Ising chain, with J₁, J₃, K and h

An infinite chain has spins σ = ±1. The energy is the sum over i of w = J₁σᵢ₋₁σᵢ + J₃σᵢ₋₃σᵢ + Kσᵢ₋₄σᵢ₋₃σᵢ₋₁σᵢ − hσᵢ. Bound the least energy per site, E₀, over all sequences, for (J₁, J₃, K, h) = (−1, 4, 1, 3), (−3, 3, 1, 3) and (−4, 3, 3, 5).

A sequence is a walk v → v′ on 16 states, the last four symbols, and w(x) is the cost of appending x. For any function u, u(v′) − u(v) telescopes, so E₀ ≥ min [w + u(v′) − u(v)] over all steps. Any cycle's mean cost is an upper bound, and the best u reaches the minimum mean cycle.

For (−1, 4, 1, 3), no step is cheaper than appending + to +−++, so E₀ ≥ −1 − 4 − 1 − 3 = −9. Let fₖ(v) = min [w + fₖ₋₁(v′)], with f₀ = 0, be the least cost of k steps from v.

v | w(+) | w(−) | f₁ | f₂ | f₃ | f₄ | f₅ | f₆
++++ | 1 | −1 | −1 | −2 | −3 | −10 | −17 | −22
+++− | 1 | −1 | −1 | −2 | −9 | −16 | −21 | −22
++−+ | 1 | −1 | −1 | −8 | −9 | −16 | −17 | −20
++−− | 1 | −1 | −1 | −8 | −15 | −20 | −21 | −22
+−++ | −9 | 9 | −9 | −10 | −11 | −12 | −17 | −24
+−+− | −5 | 5 | −5 | −6 | −15 | −16 | −19 | −20
+−−+ | −9 | 9 | −9 | −16 | −17 | −18 | −19 | −24
+−−− | −5 | 5 | −5 | −12 | −19 | −20 | −21 | −22
−+++ | −1 | 1 | −1 | −2 | −3 | −8 | −15 | −20
−++− | 3 | −3 | −3 | −4 | −11 | −18 | −23 | −24
−+−+ | −1 | 1 | −1 | −10 | −11 | −14 | −15 | −18
−+−− | 3 | −3 | −3 | −8 | −15 | −22 | −23 | −24
−−++ | −7 | 7 | −7 | −8 | −9 | −10 | −15 | −22
−−+− | −7 | 7 | −7 | −8 | −17 | −18 | −21 | −22
−−−+ | −7 | 7 | −7 | −14 | −15 | −16 | −17 | −22
−−−− | −7 | 7 | −7 | −14 | −21 | −22 | −23 | −24

Cutting the walk into free pieces of k steps gives E₀ ≥ min fₖ/k = −9, −8, −7, −11/2, −23/5, −4. Karp's algorithm finds the cycle (+++−−−), which gives E₀ ≤ −10/3, leaving gaps of 55%, 45%, 35%, 21%, 12%, 6.5%. Gaps are relative to the full range of the energy per site, from the minimum to the maximum mean cycle, 31/3. Take u = min [fₖ + (10/3)k] over k = 0 to 6. Then no excess Δ = w + u(v′) − u(v) + 10/3 is negative:

v | u | Δ(+) | Δ(−)
++++ | −2 | 13/3 | 0
+++− | −13/3 | 6 | 0
++−+ | −8/3 | 4/3 | 0
++−− | −20/3 | 5/3 | 0
+−++ | −17/3 | 0 | 35/3
+−+− | −5 | 0 | 14/3
+−−+ | −28/3 | 0 | 44/3
+−−− | −9 | 0 | 19/3
−+++ | 0 | 1/3 | 0
−++− | −19/3 | 10 | 0
−+−+ | −10/3 | 0 | 8/3
−+−− | −26/3 | 17/3 | 0
−−++ | −11/3 | 0 | 23/3
−−+− | −7 | 0 | 26/3
−−−+ | −22/3 | 0 | 32/3
−−−− | −11 | 0 | 31/3

Δ vanishes along +−−− → −−−+ → −−++ → −+++ → +++− → ++−− → +−−−, which repeats (+++−−−), so E₀ = (J₁ − 3J₃ + 3K)/3 = −10/3. No other cycle ties. A cheapest fault, …(+++−−−) ++++−−− (+++−−−)…, pays 1/3 on −+++ → ++++. Now vary h ≥ 0 alone. As E₀ is concave, certificates at the crossings and limits (not shown) prove the whole table.

a ground state | E₀ | range
(+++−−−) | −10/3 | 0 ≤ h ≤ 10/3
(++++−−−) | (−20 − h)/7 | 10/3 ≤ h ≤ 9/2
(++++−−) | (−6 − h)/3 | 9/2 ≤ h ≤ 15/2
(++++−) | −3h/5 | 15/2 ≤ h ≤ 10
(+) | 4 − h | h ≥ 10

For (−3, 3, 1, 3), no step is cheaper than appending + to +−++, so E₀ ≥ −3 − 3 − 1 − 3 = −10.

v | w(+) | w(−) | f₁ | f₂ | f₃ | f₄ | f₅ | f₆
++++ | −2 | 2 | −2 | −4 | −6 | −8 | −16 | −20
+++− | 2 | −2 | −2 | −4 | −10 | −18 | −22 | −26
++−+ | −2 | 2 | −2 | −12 | −16 | −18 | −20 | −22
++−− | 2 | −2 | −2 | −8 | −16 | −20 | −24 | −26
+−++ | −10 | 10 | −10 | −14 | −16 | −18 | −20 | −24
+−+− | −2 | 2 | −2 | −6 | −16 | −20 | −22 | −24
+−−+ | −10 | 10 | −10 | −18 | −22 | −24 | −26 | −28
+−−− | −2 | 2 | −2 | −10 | −18 | −22 | −24 | −26
−+++ | −4 | 4 | −4 | −6 | −8 | −10 | −14 | −20
−++− | 4 | −4 | −4 | −6 | −12 | −20 | −24 | −28
−+−+ | −4 | 4 | −4 | −14 | −18 | −20 | −22 | −24
−+−− | 4 | −4 | −4 | −6 | −14 | −22 | −26 | −28
−−++ | −8 | 8 | −8 | −12 | −14 | −16 | −18 | −22
−−+− | −4 | 4 | −4 | −8 | −18 | −22 | −24 | −26
−−−+ | −8 | 8 | −8 | −16 | −20 | −22 | −24 | −26
−−−− | −4 | 4 | −4 | −12 | −20 | −24 | −26 | −28

So E₀ ≥ min fₖ/k = −10, −9, −22/3, −6, −26/5, −14/3. Karp's algorithm finds the cycle (++++−−−), which gives E₀ ≤ −24/7, leaving gaps of 70%, 59%, 41%, 27%, 19%, 13%. Gaps are relative to the full range, 66/7. Take u = min [fₖ + (24/7)k] over k = 0 to 6. Then no excess Δ = w + u(v′) − u(v) + 24/7 is negative:

v | u | Δ(+) | Δ(−)
++++ | 0 | 10/7 | 0
+++− | −38/7 | 36/7 | 0
++−+ | −40/7 | 0 | 34/7
++−− | −48/7 | 4/7 | 0
+−++ | −50/7 | 0 | 92/7
+−+− | −44/7 | 0 | 20/7
+−−+ | −82/7 | 0 | 118/7
+−−− | −58/7 | 0 | 24/7
−+++ | −4/7 | 0 | 18/7
−++− | −52/7 | 64/7 | 0
−+−+ | −54/7 | 0 | 62/7
−+−− | −62/7 | 32/7 | 0
−−++ | −36/7 | 0 | 64/7
−−+− | −58/7 | 0 | 48/7
−−−+ | −68/7 | 0 | 90/7
−−−− | −72/7 | 0 | 52/7

Δ vanishes along +−−− → −−−+ → −−++ → −+++ → ++++ → +++− → ++−− → +−−−, which repeats (++++−−−), so E₀ = (3J₁ − 5J₃ + 3K − h)/7 = −24/7. No other cycle ties. A cheapest fault, …(++++−−−) ++++−−++++−−− (++++−−−)…, pays 4/7 on ++−− → +−−+. Now vary J₃ alone.

a ground state | E₀ | range
(+) | J₃ − 5 | J₃ ≤ 2
(++++−−) | (−7 − J₃)/3 | 2 ≤ J₃ ≤ 11/4
(++++−−−) | (−9 − 5J₃)/7 | 11/4 ≤ J₃ ≤ 9/2
(+++−−−) | −J₃ | J₃ ≥ 9/2

For (−4, 3, 3, 5), no step is cheaper than appending + to +−++, so E₀ ≥ −4 − 3 − 3 − 5 = −15.

v | w(+) | w(−) | f₁ | f₂ | f₃ | f₄ | f₅
++++ | −3 | 3 | −3 | −6 | −9 | −16 | −25
+++− | −1 | 1 | −1 | −4 | −19 | −28 | −33
++−+ | −3 | 3 | −3 | −18 | −27 | −30 | −33
++−− | −1 | 1 | −1 | −16 | −25 | −34 | −37
+−++ | −15 | 15 | −15 | −24 | −27 | −30 | −33
+−+− | −1 | 1 | −1 | −10 | −25 | −34 | −37
+−−+ | −15 | 15 | −15 | −24 | −33 | −36 | −39
+−−− | −1 | 1 | −1 | −10 | −19 | −28 | −33
−+++ | −9 | 9 | −9 | −12 | −15 | −18 | −25
−++− | 5 | −5 | −5 | −6 | −21 | −30 | −39
−+−+ | −9 | 9 | −9 | −24 | −33 | −36 | −39
−+−− | 5 | −5 | −5 | −10 | −19 | −28 | −33
−−++ | −9 | 9 | −9 | −18 | −21 | −24 | −27
−−+− | −7 | 7 | −7 | −16 | −31 | −40 | −43
−−−+ | −9 | 9 | −9 | −18 | −27 | −30 | −33
−−−− | −7 | 7 | −7 | −16 | −25 | −34 | −37

So E₀ ≥ min fₖ/k = −15, −12, −11, −10, −43/5. Karp's algorithm finds the cycle (++++−), which gives E₀ ≤ −5, leaving gaps of 71%, 50%, 43%, 36%, 26%. Gaps are relative to the full range, 14. Take u = min [fₖ + 5k] over k = 0 to 5. Then no excess Δ = w + u(v′) − u(v) + 5 is negative:

v | u | Δ(+) | Δ(−)
++++ | 0 | 2 | 0
+++− | −8 | 0 | 0
++−+ | −12 | 0 | 6
++−− | −14 | 0 | 12
+−++ | −14 | 0 | 20
+−+− | −14 | 0 | 12
+−−+ | −18 | 0 | 18
+−−− | −8 | 0 | 0
−+++ | −4 | 0 | 10
−++− | −14 | 12 | 0
−+−+ | −18 | 0 | 18
−+−− | −8 | 0 | 0
−−++ | −8 | 0 | 8
−−+− | −20 | 0 | 24
−−−+ | −12 | 0 | 6
−−−− | −14 | 0 | 12

Δ vanishes along +++− → ++−+ → +−++ → −+++ → ++++ → +++−, which repeats (++++−), so E₀ = (J₁ + J₃ − 3K − 3h)/5 = −5. Other cycles, such as (++++−−), have no excess either. In all, 9 steps on 8 states lie on such cycles. The largest eigenvalue of their adjacency matrix is the root 1.1347 of x⁶ − x − 1, whose logarithm, 0.126, is the residual entropy per site. Now vary h ≥ 0 alone.

a ground state | E₀ | range
(++++−−−−) | −7/2 | 0 ≤ h ≤ 1/2
(++++−−) | (−10 − h)/3 | 1/2 ≤ h ≤ 5
(++++−) | (−10 − 3h)/5 | 5 ≤ h ≤ 10
(+) | 2 − h | h ≥ 10